Anisotropic Rabi model with a Stark term: sixth level of a sector

A doublet (σz = ±1, σ₊ = σ₋† = |↑⟩⟨↓|) couples to an untruncated oscillator a. In units of a's quantum,
H = a†a + 0.1σz − 0.1σz a†a + 1.5(aσ₊ + a†σ₋) + 0.8(a†σ₊ + aσ₋).
Enclose the sixth-lowest eigenvalue E among the states that H connects to |0,↑⟩ (no quanta).

Bounds are rounded outwards (lower ones down, upper ones up). Gaps come from the printed numbers.

aσ₋ annihilates |0,↑⟩, and a†σ₋ and a†σ₊ alternately generate |0,↑⟩, |1,↓⟩, |2,↑⟩, |3,↓⟩, |4,↑⟩, …. In this chain d(n) = ⟨n|H|n⟩ and β(n) = ⟨n−1|H|n⟩², counting sites from 0.
|2j,↑⟩: d(2j) = 2j + 0.1 − 0.1(2j) = 1.8j + 0.1, β(2j) = 0.64(2j).
|2j+1,↓⟩: d(2j+1) = (2j+1) − 0.1 + 0.1(2j+1) = 2.2j + 1, β(2j+1) = 2.25(2j+1).
Thus d = 0.1, 1, 1.9, 3.2, 3.7, 5.4, 5.5, 7.6, … and β = 0, 2.25, 1.28, 6.75, 2.56, 11.25, 3.84, 15.75, ….

For any weight q > 0, a link can lower the energy by at most qψ(n)² + (β/q)ψ(n−1)², by a completed square. So H ≥ diag R, with R(n) = d(n) − q(n) − β(n+1)/q(n+1) and q(0) = 0. For the tail, q(2j) = 0.25(2j) and q(2j+1) = 0.5(2j+1) give
R(2j) = 1.8j + 0.1 − 0.25(2j) − 4.5 = 1.3j − 4.4,
R(2j+1) = 2.2j + 1 − 0.5(2j+1) − 2.56 = 1.2j − 2.06.
Beyond site 17, R(n) ≥ R(18) = 7.3 ≥ x = 3.34, so there the pivots of H − x, eliminated inwards by p(n) = d(n) − x − β(n+1)/p(n+1), are at least q(n). From q(18) = 4.5, rounding down:
p(17): 15.26 − 11.52/4.5 → 12.7
p(16): 11.16 − 38.25/12.7 → 8.148
p(15): 13.06 − 10.24/8.148 → 11.803
p(14): 9.36 − 33.75/11.803 → 6.5
p(13): 10.86 − 8.96/6.5 → 9.481
p(12): 7.56 − 29.25/9.481 → 4.474
p(11): 8.66 − 7.68/4.474 → 6.943
p(10): 5.76 − 24.75/6.943 → 2.195
p(9): 6.46 − 6.4/2.195 → 3.544
p(8): 3.96 − 20.25/3.544 → −1.754
p(7): 4.26 + 5.12/1.754 → 7.179
p(6): 2.16 − 15.75/7.179 → −0.034
p(5): 2.06 + 3.84/0.034 → 115.001
p(4): 0.36 − 11.25/115.001 → 0.262
p(3): −0.14 − 2.56/0.262 → −9.911
p(2): −1.44 + 6.75/9.911 → −0.759
p(1): −2.34 + 1.28/0.759 → −0.654
p(0): −3.24 + 2.25/0.654 → 0.2
With five negative pivots, Sylvester's law of inertia allows at most five levels below x, so E ≥ 3.34.

Cutting the chain after site 17 can only raise each level (Ritz). At x = 3.342, rounding up:
p(17): 15.258 → 15.258
p(16): 11.158 − 38.25/15.258 → 8.652
p(15): 13.058 − 10.24/8.652 → 11.875
p(14): 9.358 − 33.75/11.875 → 6.516
p(13): 10.858 − 8.96/6.516 → 9.483
p(12): 7.558 − 29.25/9.483 → 4.474
p(11): 8.658 − 7.68/4.474 → 6.942
p(10): 5.758 − 24.75/6.942 → 2.193
p(9): 6.458 − 6.4/2.193 → 3.54
p(8): 3.958 − 20.25/3.54 → −1.762
p(7): 4.258 + 5.12/1.762 → 7.164
p(6): 2.158 − 15.75/7.164 → −0.04
p(5): 2.058 + 3.84/0.04 → 98.058
p(4): 0.358 − 11.25/98.058 → 0.244
p(3): −0.142 − 2.56/0.244 → −10.633
p(2): −1.442 + 6.75/10.633 → −0.807
p(1): −2.342 + 1.28/0.807 → −0.755
p(0): −3.242 + 2.25/0.755 → −0.261
Six are negative, so E < 3.342.

Likewise, with more digits and enough sites to converge, for levels 1 to 7:
level | uncoupled | lower | upper
1 | 0.1 | −1.3788 | −1.3787
2 | 1 | −0.4818 | −0.4817
3 | 1.9 | 0.6092 | 0.6093
4 | 3.2 | 1.8290 | 1.8291
5 | 3.7 | 2.3648 | 2.3649
6 | 5.4 | 3.3407 | 3.3408
7 | 5.5 | 4.7500 | 4.7501
Levels 4 and 5 stay at least 0.535 apart.

Levels 5 to 7 have the mean spacing D ≈ 1.19. Each row is a separate certificate, whose pivots keep more digits than the worked ones.
last site kept | lower (pivots) | upper (chain cut there) | gap/D | time
5 | −0.50 (tail) | 8.27 | 7.4 | 2 ms
7 | 0.80 (tail) | 5.42 | 3.9 | 3 ms
10 | 3.06 | 3.81 | 0.63 | 4 ms
13 | 3.320 | 3.356 | 0.030 | 4 ms
17 | 3.340741 | 3.340793 | 4.4e-5 | 4 ms
21 | 3.340773175 | 3.340773186 | 9.2e-9 | 4 ms
(tail): set by the least R further out.

The uncertified eigenvector's largest weights are 21% on |10,↑⟩, 19% on |6,↑⟩ and 16% on |9,↓⟩, with ⟨a†a⟩ ≈ 8.16 and ⟨σz⟩ ≈ 0.291.